The critical coupling of a confined well in five dimensions

(a) A particle in five dimensions is kept in r < 1, with ψ = 0 at r = 1. It has H = p² − λv, with ħ = 1 and v = r. Enclose the coupling λ₁ above which it has a negative level with angular momentum ℓ = 2.
(b) As in (a), with ℓ = 3.

Bounds are rounded outwards (lower ones down, upper ones up). Gaps and percentages come from the rounded numbers as printed.

(a) Writing ψ = r²Yf(r), with Y a spherical harmonic, makes f a radial function in 9 dimensions, with ∇²f = f″ + 8f′/r and weight r⁸. The wall sets f(1) = 0. Let G invert f ↦ −∇²f; here Grⁿ = (1 − rⁿ⁺²)/((n + 2)(n + 9)). Then 1/λ₁ is the top eigenvalue of the positive Birman–Schwinger operator K = Gv. The trace of K is (Gv)(0) = 1/30, so λ₁ ≥ 30.

For f > 0 and g = Kf, −∇²g = vf, so Barta's inequality and the Rayleigh quotient of g give inf f/g ≤ λ₁ ≤ ∫vfg/∫vg². Integrals use ∫rⁿ = 1/(n + 9) with the weight.

With f = 1 − r², vf = r − r³ and g = (1/60)h, where h = 1 − 2r³ + r⁵.
  (1 + r + r² − r³ − r⁴)(f/g − 57) = 3 + 3r − 57r² + 57r³ + 57r⁴ = (r − 2/5)²(20019/1300 + 513r/5 + 57r²) + (729/1300)(r − 44/45)² ≥ 0
  ∫vfh = 1/10 − 1/12 − 2/13 + 1/5 − 1/17 = 53/13260
  ∫vh² = 1/10 − 4/13 + 2/15 + 1/4 − 2/9 + 1/20 = 2/585
So λ₁ ≥ 57 and λ₁ ≤ 60·(53/13260)/(2/585) = 2385/34 < 70.15.

With f = 1 − 2r³ + r⁵, vf = r − 2r⁴ + r⁶ and g = (1/1560)h, where h = 25 − 52r³ + 40r⁶ − 13r⁸.
  (25 + 25r + 25r² − 27r³ − 27r⁴ − 27r⁵ + 13r⁶ + 13r⁷)(f/g − 312/5) = 624r³/5 + 624r⁴/5 + 8424r⁵/5 − 4056r⁶/5 − 4056r⁷/5 = r⁵(1 − r)(8112/5 + 4056r/5) + 312r⁵/5 + 624r⁴/5 + 624r³/5 ≥ 0
  ∫vfh = 5/2 − 102/13 + 5/3 + 9 − 65/18 − 80/19 + 22/7 − 13/23 = 27385/357903
  ∫vh² = 125/2 − 200 + 294 − 325/9 − 4160/19 + 1352/21 + 800/11 − 130/3 + 13/2 = 22600/13167
So λ₁ ≥ 312/5 = 62.4 and λ₁ ≤ 1560·(27385/357903)/(22600/13167) = 180741/2599 < 69.55.

With f = 25 − 52r³ + 40r⁶ − 13r⁸, vf = 25r − 52r⁴ + 40r⁷ − 13r⁹ and g = (1/198)h, where h = 75 − 165r³ + 132r⁶ − 55r⁹ + 13r¹¹.
  (75 + 75r + 75r² − 90r³ − 90r⁴ − 90r⁵ + 42r⁶ + 42r⁷ + 42r⁸ − 13r⁹ − 13r¹⁰)(f/g − 66) = 594r³ + 594r⁴ + 594r⁵ − 198r⁶ − 198r⁷ − 2772r⁸ + 858r⁹ + 858r¹⁰ = r³(1 − r)[r²(1 − r)(264 + 1518r + 2574r² + 858r³) + 1188r² + 858r + 264] + 330r³ ≥ 0
  ∫vfh = 375/2 − 8025/13 + 930 − 325/6 − 781 + 2470/21 + 370 − 299/3 − 88 + 1235/27 − 169/29 = 348511/71253
  ∫vh² = 1125/2 − 24750/13 + 47025/16 − 51810/19 + 650/7 + 1617 − 715/4 − 2904/5 + 1144/9 + 3025/28 − 143/3 + 169/32 = 34714207/2489760
So λ₁ ≥ 66 and λ₁ ≤ 198·(348511/71253)/(34714207/2489760) < 69.46.

So 66.00 ≤ λ₁ ≤ 69.46, a gap of 5.0% of λ₁ itself. Numerically (uncertified) λ₁ ≈ 69.444. On the same scale the lower bounds 30.00, 57.00, 62.40 and 66.00 miss it by 57%, 18%, 10% and 5.0%, and the upper bounds 70.15, 69.55 and 69.46 by 1.0%, 0.15% and 0.023%.

(b) Writing ψ = r³Yf(r), with Y a spherical harmonic, makes f a radial function in 11 dimensions, with ∇²f = f″ + 10f′/r and weight r¹⁰. Let G invert f ↦ −∇²f; here Grⁿ = (1 − rⁿ⁺²)/((n + 2)(n + 11)). The trace of K is (Gv)(0) = 1/36, so λ₁ ≥ 36.

Integrals use ∫rⁿ = 1/(n + 11) with the weight.

With f = 1 − r², vf = r − r³ and g = (1/1260)h, where h = 17 − 35r³ + 18r⁵.
  (17 + 17r + 17r² − 18r³ − 18r⁴)(f/g − 70) = 70 + 70r − 1190r² + 1260r³ + 1260r⁴ = (r − 2/5)²(2114/5 + 2268r + 1260r²) + 294/125 + 1134r/25 ≥ 0
  ∫vfh = 17/12 − 17/14 − 7/3 + 53/17 − 18/19 = 1067/27132
  ∫vh² = 289/12 − 238/3 + 36 + 1225/18 − 63 + 162/11 = 211/396
So λ₁ ≥ 70 and λ₁ ≤ 1260·(1067/27132)/(211/396) < 93.0.

So 70.0 ≤ λ₁ ≤ 93.0, a gap of 25% of λ₁ itself. Numerically (uncertified) λ₁ ≈ 91.59. On the same scale the lower bounds 36.0 and 70.0 miss it by 61% and 24%, and the upper by 1.5%.